Positive kernels for the spin-1 chain with XX couplings 1/r³ and short-range XX bonds

Each site n ∈ ℤ has a spin Sₙ of length 1 (ħ = 1), and

H = Σₙ Σᵣ J(r) (SˣₙSˣₙ₊ᵣ + SʸₙSʸₙ₊ᵣ) + Σₙ [0.5 (SˣₙSˣₙ₊₁ + SʸₙSʸₙ₊₁)],

with J(r) = 1/r³ for every r ≥ 1. Bound the ground-state energy per site, e, with no cut-off on the range.

Bounds are rounded outwards (lower ones down, upper ones up), and each term of a lower bound is rounded down. Gaps and percentages come from the printed numbers.

For a block of ℓ adjacent spins with total spin T, let Q(ℓ) = (Tˣ)² + (Tʸ)² ≥ 0. Summed over positions, it holds each pair at distance r < ℓ with weight 2(ℓ − r), and each [(Sˣₙ)² + (Sʸₙ)²] with weight ℓ. Since J = 1, 1/8, 1/27, 1/64, 1/125, 1/216, … is convex, the numbers a(ℓ) = [J(ℓ − 1) − 2J(ℓ) + J(ℓ + 1)]/2 are positive: a(4) ≈ 0.00689, a(5) ≈ 0.00213, a(6) ≈ 0.000828, a(7) ≈ 0.000376, …. Per site, the sum of a(ℓ)Q(ℓ) over ℓ ≥ 4 is ½G(0) [(Sˣₙ)² + (Sʸₙ)²] + Σᵣ G(r) [SˣₙSˣₙ₊ᵣ + SʸₙSʸₙ₊ᵣ], where G equals J for r ≥ 3 and continues inwards along a straight line, G(2) = 101/1728, G(1) = 23/288 and G(0) = 175/1728. G is called a positive kernel because this operator is nonnegative.

Taking that operator out of H leaves J − G = 265/288 at r = 1 and 115/1728 at r = 2, the short-range terms, and the self-energy −(175/3456) [(Sˣₙ)² + (Sʸₙ)²]. This is the sum of the translates of

K = (409/576) (Sˣ₁Sˣ₂ + Sʸ₁Sʸ₂ + Sˣ₂Sˣ₃ + Sʸ₂Sʸ₃) + (115/1728) (Sˣ₁Sˣ₃ + Sʸ₁Sʸ₃) − (175/10368) [(Sˣ₁)² + (Sʸ₁)² + (Sˣ₂)² + (Sʸ₂)² + (Sˣ₃)² + (Sʸ₃)²],

and so at least K's lowest level per site. The sectors of K begin at −1.74114 for total Sᶻ = 0 (7 states), −1.603 for ±1 (6), −1.039 for ±2 (3) and −175/3456 ≈ −0.051 for ±3 (1). So e ≥ −1.7412.

A matrix-product state of bond dimension 24, with blocks of over 49 spins bounded piecewise by Cauchy–Schwarz, gives e ≤ −1.582. It has ⟨Q(4)⟩ = 1.35, ⟨Q(5)⟩ = 2.32, ⟨Q(6)⟩ = 1.87, ⟨Q(7)⟩ = 2.77 and ⟨Q(12)⟩ = 3.37. Its Σ a(ℓ)⟨Q(ℓ)⟩ over 4 ≤ ℓ ≤ 49 is 0.018, which is 11% of the gap from −1.582 down to −1.7412.

Using only blocks with ℓ ≥ 6 gives G(0), …, G(4) ≈ 0.0249, 0.0215, 0.0181, 0.0147, 0.01137, so J − G ≈ 0.9785, 0.1069, 0.0223, 0.0043. Sharing each remaining term unevenly among its copies on five spins gives

K = 0.25 (Sˣ₁Sˣ₂ + Sʸ₁Sʸ₂) + 0.5 (Sˣ₂Sˣ₃ + Sʸ₂Sʸ₃) + 0.4785 (Sˣ₃Sˣ₄ + Sʸ₃Sʸ₄) + 0.25 (Sˣ₄Sˣ₅ + Sʸ₄Sʸ₅) + 0.1 (Sˣ₁Sˣ₃ + Sʸ₁Sʸ₃) − 0.0931 (Sˣ₂Sˣ₄ + Sʸ₂Sʸ₄) + 0.1 (Sˣ₃Sˣ₅ + Sʸ₃Sʸ₅) + 0.01115 (Sˣ₁Sˣ₄ + Sʸ₁Sʸ₄) + 0.01115 (Sˣ₂Sˣ₅ + Sʸ₂Sʸ₅) + 0.0043 (Sˣ₁Sˣ₅ + Sʸ₁Sʸ₅) + 0.05 [(Sˣ₁)² + (Sʸ₁)²] − 0.05 [(Sˣ₂)² + (Sʸ₂)²] − 0.0124 [(Sˣ₃)² + (Sʸ₃)²] − 0.05 [(Sˣ₄)² + (Sʸ₄)²] + 0.05 [(Sˣ₅)² + (Sʸ₅)²].

The lowest sectors of K begin at −1.63422 for total Sᶻ = 0, −1.616 for ±1, −1.536 for ±2 and −1.292 for ±3. So e ≥ −1.6343 − 0.0003 (rounding of the couplings) = −1.6346.

Below, couplings that fit in a cluster are bounded by minimizing over density matrices with equal left and right marginals. The longer ones are each set to their least value, about −1.414 J(r), or absorbed in a kernel that equals J at those distances. It is the straight line, or an optimized one that may hold any squares of weighted sums of 25 adjacent spins. A gap is the distance to −1.582 as a fraction of |e| ≈ 1.582.

spins | ΣJ beyond the cluster | bond by bond | gap | straight line | gap | optimized | gap | its time
3 | 0.077 | −1.780 | 13% | −1.724 | 9.0% | −1.715 | 8.4% | 0.1 s
4 | 0.040 | −1.730 | 9.4% | −1.668 | 5.4% | −1.664 | 5.2% | 0.1 s
5 | 0.024 | −1.657 | 4.7% | −1.633 | 3.2% | −1.631 | 3.1% | 0.4 s

Altogether −1.631 ≤ e ≤ −1.582. The lower bound comes from the table's optimized entry for five spins, by a separate certificate that is not printed. On five spins the optimized kernel leaves a gap of 0.049, 1.5 times smaller than the 0.075 from bounding far bonds one by one. The kernels there, and the uncertified means of SˣₙSˣₙ₊ᵣ + SʸₙSʸₙ₊ᵣ, are:

r | J | straight-line G | optimized G | mean with the optimized G | in the trial state
0 | – | 0.0249 | 0.0144 | – | –
1 | 1.0 | 0.0215 | 0.0086 | −1.151 | −1.115
2 | 0.13 | 0.0181 | 0.0060 | 0.983 | 0.904
3 | 0.037 | 0.0147 | 0.0052 | −0.983 | −0.816
4 | 0.016 | 0.0114 | 0.0056 | 1.151 | 0.756